# A lower bound from separate bonds, with squares for the couplings between them: two C–C σ bonds and one lone pair of the molecule CC(O)(Cl)CF with its C1–C2 bond stretched to 3.15 Å

The molecule C₃H₆ClFO (SMILES CC(O)(Cl)CF, with its heavy atoms numbered from the left), with its C1–C2 bond stretched from 1.52 to 3.15 Å. Bond lengths in Å: C2–C5 1.53. We keep 6 electrons in 5 atom-centred combinations of RHF/6-31G orbitals, and freeze the other 52. They are 1 = sp(C2→C5), 2 = sp(C5→C2), 3 = p(O), 4 = p(C1→C2), 5 = sp(C2→C1). Only the Coulomb integrals (pp|qq) and the larger exchange integrals (pq|pq) are kept, and the mean field of the others is included in h. Off-diagonal elements of h that are smaller than 20 millihartree are dropped.

H = Σ h_pq E_pq + ½ Σ (pq|rs) (E_pq E_rs − δ_qr E_ps), where E_pq = a†_p↑ a_q↑ + a†_p↓ a_q↓. It is defined by these rounded integrals, in units of 5 millihartree, with h_pq = h_qp and (pq|rs) = (qp|rs) = (rs|pq). Any others are zero.
h11 = −505, h22 = −403, h33 = −477, h44 = −263, h55 = −468, h12 = −87, h15 = −16, h25 = −13, h35 = −11, h45 = −16
(11|11) = 164, (11|22) = 98, (11|33) = 66, (11|44) = 39, (11|55) = 110, (22|22) = 158, (22|33) = 49, (22|44) = 32, (22|55) = 66, (33|33) = 151, (33|44) = 32, (33|55) = 61, (44|44) = 107, (44|55) = 48, (55|55) = 131
(15|15) = 9

Proved bounds are rounded outwards, the gaps between them come from the printed numbers, and a number after “at most” is rounded up. Means, estimates and other approximate numbers below are rounded one at a time, so a list of them can miss its exact total in the last digit, and one that shows as zero may just be small. The bounds and gains that are used to compare choices come from unrounded coefficients, so a proof with rounded ones can differ from them. Choices that are combined are tuned again together, so their gains do not simply add.

The aim is to bound the lowest energy E of 6 electrons from below, while solving nothing larger than two orbitals. Write E12 for E_pq with p = 1 and q = 2, n1 = E11, T12 = E12 + E21, d1 = n1 (n1 − 1)/2 for double occupation, and |X|² = X†X.

An exchange integral K = (pq|pq) contributes −½ K n_p n_q − 2K S_p·S_q + K P_pq to H, where S_p is the spin in orbital p and P_pq = (E_pq² + E_qp²)/2 moves a pair. Between fragments, count its first term as part of the Coulomb repulsion.

## Choosing the fragments

Keep together pairs of orbitals that form bonds in the Hartree–Fock state, and give each fragment the number of electrons that it has there, rounded:
A: orbitals 1 and 2, joined by h12 = −87, with two electrons
B: orbital 3, with two electrons
C: orbitals 4 and 5, joined by h45 = −16, with two electrons
Solving each bond in the mean field of the rest gives occupations near m = (1.1, 0.9, 2, 0.9, 1.1). The potential that these put on each orbital from the other fragments is (283.15, 199.4, 212.6, 135.7, 297.45). Measure each fragment's excess of electrons Q, and each bond's dipole D, from them:
QA = n1 + n2 − 2, QB = n3 − 2, QC = n4 + n5 − 2
DA = (n1 − n2)/2 − 0.1, DC = (n4 − n5)/2 + 0.1

Then, with the mean field's double counting as the constant,
H = −682.725 + HA + HB + HC + W − 16 T15 − 13 T25 − 11 T35 − 18 S1·S5 + 9 P15
HA = −221.85 n1 − 203.6 n2 + 164 d1 + 158 d2 + 98 n1 n2 − 87 T12
HB = −264.4 n3 + 151 d3
HC = −127.3 n4 − 170.55 n5 + 107 d4 + 131 d5 + 48 n4 n5 − 16 T45
W = 57.5 QA QB + 60.625 QA QC − 50.25 QA DC + 46.5 QB QC + 17 QB DA − 29 QB DC + 23.25 QC DA − 32.5 DA DC

## A trial state

Each bond's lowest singlet comes from a 3 × 3 matrix. With the electrons created in the order of their orbitals, up before down, the fragments' states are close to
φA = 45|20⟩ + 50|↑↓⟩ − 50|↓↑⟩ + 39|02⟩, with ⟨HA⟩ ≈ −473.24 and ⟨DA²⟩ ≈ 0.41
φB = |2⟩, with ⟨HB⟩ ≈ −377.80
φC = 14|20⟩ + 50|↑↓⟩ − 50|↓↑⟩ + 30|02⟩, with ⟨HC⟩ ≈ −263.79 and ⟨DC²⟩ ≈ 0.17
From the unrounded means, their product Φ has an energy of about −1797.57. Mixing in a little of what the couplings do to it, in amounts that are tuned numerically with the whole of H, gives
ψ = (1 + 0.1 DA DC + 0.15 E51 + 0.1 E52 + 0.13 E53) Φ
and summing exactly over its determinants shows that E ≤ −1802.44.

## A first bound

Each T lies between −2 and 2, so the hops between fragments contribute at least −80. Each P_pq − 2 S_p·S_q is at least −1, as its two parts act on different occupations, so the exchange contributes at least −9. W has only cross terms, and since 2xy ≥ −x² − y², it becomes a sum of squares once enough of each Q² and D² is added. What is added is subtracted from that fragment's Hamiltonian. The amounts are tuned numerically. A Q² costs nothing so long as the fragment still prefers its own number of electrons, but a D² costs its mean value, so the tuning keeps those small.

Completing squares exactly, with the last Q eliminated, confirms that
W + 98.7 QA² + 71.2 QB² + 46.2 QC² + 17.8 DA² + 32.6 DC² ≥ 0.
Subtract from each fragment's Hamiltonian all the terms that were added for it to complete squares, and also μQ, with μ = −41, which changes nothing as the Q add up to zero. Its lowest levels with each number of electrons, rounded down, are then these.

| fragment | 0 | 1 | 2 | 3 | 4 |
| --- | --- | --- | --- | --- | --- |
| A | −476.98 | −444.37 | −480.79 | −430.62 | −449.88 |
| B | −366.80 | −376.60 | −377.80 | none | none |
| C | −267.13 | −268.96 | −271.08 | −262.68 | −268.83 |

Adding the lowest of each gives E ≥ −682.725 − 80 − 9 − 480.79 − 377.8 − 271.08 = −1901.395.

The lower bound is at most 98.96 below the upper bound. Evaluating each nonnegative part in ψ shows where that slack lies.

| part | slack |
| --- | --- |
| the bound on the hops | 71.43 |
| the bound on the exchange | 9.01 |
| the quadratic form | 14.91 |
| fragment A, above its lowest level | 1.29 |
| fragment B, above its lowest level | 0.02 |
| fragment C, above its lowest level | 2.28 |
| rounding of the total and of the rows above | 0.02 |

## What to improve

The couplings lower the energy from Φ to ψ by only about 4.87, as they act at second order, while this bound pays for them at first order. The cure is to use squares whose large part gives zero on Φ.

For the hops, it may help to use each bond's bonding and antibonding orbitals, which are nearly full and nearly empty unless the bond is stretched. Name them after the bond, with a star for antibonding. Before normalizing, simple ones are
A = (1, 1) and A* = (1, −1) on orbitals 1 and 2, with ⟨nA*⟩ ≈ 0.02 in φA
C = (3, 4) and C* = (4, −3) on orbitals 4 and 5, with ⟨nC*⟩ ≈ 0.27 in φC
Between the normalized orbitals, the hops are
−(116/√50) T(A, C) + (87/√50) T(A, C*) − (12/√50) T(A*, C) + (9/√50) T(A*, C*) − 8.8 T(3, C) + 6.6 T(3, C*)

With the best coefficients, better squares would gain this much (computed, not proved).

| better squares for | gain |
| --- | --- |
| the hops as they stand | 46.37 |
| the hops in terms of bonding and antibonding orbitals | 64.97 |
| the exchange | 7.34 |
| the dipoles | 12.47 |

Combined with the exchange and the dipoles, the two ways of treating the hops would gain about 68.70 and 83.49 in all, when tuned together. Treat the hops in terms of bonding and antibonding orbitals, the exchange and the dipoles.

Besides rounding, two things can make a proof fall short: its tuning leaves safety margins, and it doesn't split a coupling between two fragments if either unrounded part would be under a fifth of it.

## Squares for the hops that Pauli's principle blocks

A hop τ T between two nearly full orbitals p and q can hardly act. Summing over spin, |α a_p† − τ a_q†|²/α = τ T_pq + α (2 − n_p) + (τ²/α)(2 − n_q), in which both new terms nearly vanish on Φ. Between two nearly empty orbitals, use |α a_p + τ a_q|²/α in the same way. With α tuned, and rounding up,
−(116/√50) T(A, C) + 37.1(2 − nA) + 7.26(2 − nC) ≥ 0
(9/√50) T(A*, C*) + 3.3 nA* + 0.5 nC* ≥ 0
−8.8 T(3, C) + 32(2 − n3) + 2.42(2 − nC) ≥ 0

Bond C doesn't fit that premise well: 2 − nC and nC* both have a mean of about 0.27 in Φ, so its terms don't nearly vanish, and its squares, though still valid, can leave more slack.

## Squares for the charge transfer

Let [Q > 0] and [Q < 0] project on too many and too few electrons in the fragment of orbital p. Removing an electron from p either starts from Q > 0 or ends at Q < 0, so, summing over spin,
|α a_p [Q > 0] + τ a_q|²/α + |α′ a_p† [Q < 0] − τ a_q†|²/α′ = τ T_pq + α n_p [Q > 0] + (τ²/α) n_q + α′ (2 − n_p) [Q < 0] + (τ²/α′)(2 − n_q).
The terms with α and α′ act only on ionized fragments, whose levels have room to come down. A hop's coefficient can be split into a part τ for each of its ends, to use the room in both fragments. With tuned values, and rounding up,
(87/√50) T(A, C*) + 31.2 nA [QA > 0] + 4.86 nC* + 46.6(2 − nA) [QA < 0] + 3.25(2 − nC*) ≥ 0
−(2/√50) T(A*, C) + 1.4 nA* [QA > 0] + 0.06 nC + 0.62(2 − nA*) [QA < 0] + 0.13(2 − nC) ≥ 0
−(10/√50) T(A*, C) + 0.96 nC [QC > 0] + 2.1 nA* + 6.3(2 − nC) [QC < 0] + 0.32(2 − nA*) ≥ 0
6.6 T(3, C*) + 35(2 − n3) [QB < 0] + 1.25(2 − nC*) ≥ 0

## Squares for the exchange

The spin S_p of one orbital in a bond turns the bond's singlet into its triplet. So does the anti-Hermitian spin current S_pq − S_qp, where S_pq = ½ a_p† σ a_q with σ the Pauli matrices. A combination Y of the two annihilates the singlet if, apart from its sign, the current's coefficient is the covalent amplitude divided by the sum of the ionic ones. Rounding that gives
Y1 = S1 − 0.6(S12 − S21)

For a spin S_r in another fragment, summing over components, |α Y_p + ½ τ S_r|²/α = τ S_p·S_r + α |Y_p|² + (τ²/4α) S_r², and α can grow until an excited level of p's fragment comes down to its ground state. With tuned values, and rounding up,
−18 S1·S5 + 27|Y1|² + 3 S5² ≥ 0

Removing a pair from orbital p, with b_p = a_p↓ a_p↑, either starts from Q > 0 in its fragment or ends at Q < −1. With brackets for the projectors on these, and e_p = 1 − n_p + d_p for an empty orbital, the squares |α b_p [Q > 0] + τ b_q|²/α + |α′ b_p† [Q < −1] + τ b_q†|²/α′ give, after rounding up,
9 P15 + 22.9 d1 [QA > 0] + 3.54 d5 + 57 e1 [QA < −1] + 1.43 e5 ≥ 0

## Squares for the dispersion

Give half of each product of two dipoles to each of its bonds. The terms of W with a dipole are then Σ D V, where the fields are
VA = 17 QB + 23.25 QC − 16.25 DC
VC = −50.25 QA − 29 QB − 16.25 DA
D doesn't vanish on a bond's state φ, but the anti-Hermitian current E_pq − E_qp excites φ in nearly the same way. So R = D + y (E_pq − E_qp) nearly annihilates it, when y minimizes the length of Rφ:
RA = DA − 0.42(E12 − E21), with ⟨|RA|²⟩ ≈ 0.002 in φA
RC = DC − 0.21(E45 − E54), with ⟨|RC|²⟩ ≈ 0.012 in φC
The current drops out of the cross term of the square w |R + V/2w|² = w |R|² + D V + V²/4w, because it commutes with V. That replaces D V by −V²/4w, a polarization energy, and subtracts w |R|² from the bond's Hamiltonian. So w can grow until that brings one of the bond's other levels down to φ. Tuning all the coefficients together gives w = 51.1 for A and w = 46.5 for C. What is left of W is its terms with two Q, which we call W′.

## The improved bound

Completing squares exactly, with the last Q eliminated, confirms that
W′ − VA²/204.4 − VC²/186 + 47.4 QA² + 16 QB² + 37.6 QC² + 4.4 DA² + 3.7 DC² ≥ 0.
Subtract from each fragment's Hamiltonian all the terms that were added for it to complete squares, and also μQ, with μ = −28, which changes nothing as the Q add up to zero. Its lowest levels with each number of electrons, rounded down, are then these.

| fragment | 0 | 1 | 2 | 3 | 4 |
| --- | --- | --- | --- | --- | --- |
| A | −472.44 | −475.21 | −476.77 | −475.84 | −369.96 |
| B | −254.00 | −375.40 | −377.80 | none | none |
| C | −249.56 | −279.87 | −280.99 | −280.32 | −276.91 |

Adding the lowest of each gives E ≥ −682.725 − 476.77 − 377.8 − 280.99 = −1818.285.

The lower bound is at most 15.85 below the upper bound. Evaluating each nonnegative part in ψ shows where that slack lies.

| part | slack |
| --- | --- |
| the squares for T(A, C) | 2.07 |
| the squares for T(A, C*) | 3.62 |
| the squares for T(A*, C) | 0.90 |
| the squares for T(A*, C*) | 0.20 |
| the squares for T(3, C) | 0.51 |
| the squares for T(3, C*) | 0.79 |
| the squares for S1·S5 | 1.94 |
| the squares for P15 | 0.68 |
| the square with RA | 0.20 |
| the square with RC | 1.00 |
| the quadratic form | 1.82 |
| fragment A, above its lowest level | 0.53 |
| fragment B, above its lowest level | 0.03 |
| fragment C, above its lowest level | 1.54 |
| rounding of the total and of the rows above | 0.02 |

## Result

So, rounding outwards, −1818.29 ≤ E ≤ −1802.44 is proved for this Hamiltonian. The window is 15.85 wide (about 79 millihartree). Diagonalizing in floating point gives E ≈ −1802.68, which isn't part of the proof.